Lowest level of a dodecomino with repulsive, free and hard walls

· A B · · · ·
· C D · E · ·
F G H I J K L

In the union of these 12 unit squares, a particle has the energy ∫|∇ψ|² + ∮αψ², so that ∂ψ/∂n + αψ = 0 on the boundary. Here α = ∞ (hard, ψ = 0) along the top of F; α = 0 (free, or Neumann) along the top of AB, the right of E and the right of L; and α = 5 on every other wall. Bound the lowest eigenvalue λ, in the continuum. How does λ respond to a change of one wall?

Bounds are rounded outwards (lower ones down, upper ones up). Gaps come from the printed bounds.

Along a straight run of squares, the energy per unit probability is at least the lowest level of an interval with the same length and end coefficients.

direction | runs | length | α at the ends | level ≥
along x | AB, CD | 2 | 5, 5 | 1.726
along x | E | 1 | 0, 5 | 1.726
along x | FGHIJKL | 7 | 0, 5 | 0.047
along y | ACG, BDH | 3 | 0, 5 | 0.241
along y | EJ | 2 | 5, 5 | 1.726
along y | F | 1 | 5, ∞ | 7.041
along y | I, K, L | 1 | 5, 5 | 5.218

No square's two runs are cheaper than G's, so slicing gives λ ≥ 0.288.

From above, try a piecewise bilinear ψ with these corner values:

 ·  4 18  4  ·  ·  ·  ·
 ·  4 15  4  0  0  ·  ·
 0  0  9  2  0  0  0  0
 0  1  1  1  0  0  0  0

Summed over A to L, ∫|∇ψ|² = (960 + 960 + 754 + 598 + 0 + 4 + 276 + 244 + 16 + 0 + 0 + 0)/6 = 1906/3 and ∫ψ² = (4260 + 4260 + 2140 + 2320 + 0 + 4 + 390 + 490 + 28 + 0 + 0 + 0)/36 = 3473/9. The integral of ψ² is 152/3 where α = 5. So λ ≤ 7998/3473 ≤ 2.303.

Hersch's method gives each shared edge its own number p, and adds p∫ψ² over that edge to the energy on one side and −p∫ψ² on the other, which changes nothing in total. Each square then separates into intervals with these Robin coefficients at their ends (α at walls), and λ is at least the lowest square's level. The table gives each interval's two coefficients and its ground state, with rounded constants and coordinates measured within the square, and adds up the exact levels, each rounded down.

square | x ends: ground state | y ends: ground state | level ≥
A | (5, 0): cos(1.31(1−x)) | (0.2, 0): cos(0.433(1−y)) | 1.726 + 0.187 = 1.913
B | (0, 5): cos(1.31x) | (0.2, 0): cos(0.433(1−y)) | 1.726 + 0.187 = 1.913
C | (5, −0.01): sin(1.31x + 0.26) | (0.54, −0.2): cos(0.456y − 0.87) | 1.709 + 0.208 = 1.917
D | (0.01, 5): sin(1.32(1−x) + 0.26) | (0.48, −0.2): cos(0.410y − 0.86) | 1.742 + 0.168 = 1.910
E | (5, 0): cos(1.31(1−x)) | (−0.75, 5): sin(0.453(1−y) + 0.090) | 1.726 + 0.205 = 1.931
F | (5, −2.28): sinh(2.26x + 0.49) | (5, ∞): sin(2.65(1−y)) | −5.114 + 7.041 = 1.927
G | (2.28, −0.01): sin(1.11x + 0.45) | (5, −0.54): sin(0.829y + 0.16) | 1.229 + 0.687 = 1.916
H | (0.01, 1.79): sin(1.05(1−x) + 0.53) | (5, −0.48): sin(0.904y + 0.18) | 1.102 + 0.816 = 1.918
I | (−1.79, 1.03): cosh(1.82(1−x) + 0.64) | (5, 5): sin(2.28y + 0.43) | −3.300 + 5.218 = 1.918
J | (−1.03, 1.81): sinh(0.933(1−x) + 0.57) | (5, 0.75): sin(1.67y + 0.32) | −0.871 + 2.790 = 1.919
K | (−1.81, 1.72): cosh(1.81(1−x) + 1.8) | (5, 5): sin(2.28y + 0.43) | −3.286 + 5.218 = 1.932
L | (−1.72, 0): cosh(1.81(1−x)) | (5, 5): sin(2.28y + 0.43) | −3.291 + 5.218 = 1.927

Hence λ ≥ 1.910, set by D. Subdividing tightens this. Each row below uses the optimal p on its grid for the lower bound, and Rayleigh–Ritz with piecewise biquadratic functions for the upper one. Graded parts grow as 1:3:5:… from both ends.

parts per side | numbers p | functions | lower | upper | gap/upper | time
1 | 13 | 68 | 1.914 | 1.968 | 2.7% | 6 ms
2 equal | 74 | 232 | 1.924 | 1.955 | 1.6% | 20 ms
4 graded | 340 | 848 | 1.934 | 1.947 | 0.67% | 30 ms
8 graded | 1448 | 3232 | 1.9391 | 1.9444 | 0.27% | 0.1 s
16 graded | 5968 | 12608 | 1.9413 | 1.9435 | 0.11% | 0.7 s

With a single wall changed, the same two methods give these enclosures of λ, for seven of the twelve walls.

wall | α | lower | upper
top of F | ∞ → 0 | 1.894 | 1.895
right of L | 0 → ∞ | 1.940 | 1.944
top of AB | 0 → ∞ | 2.583 | 2.592
right of E | 0 → ∞ | 1.940 | 1.944
left of E | 5 → 0 | 1.940 | 1.944
top of E | 5 → 0 | 1.940 | 1.944
top of KL | 5 → 0 | 1.939 | 1.944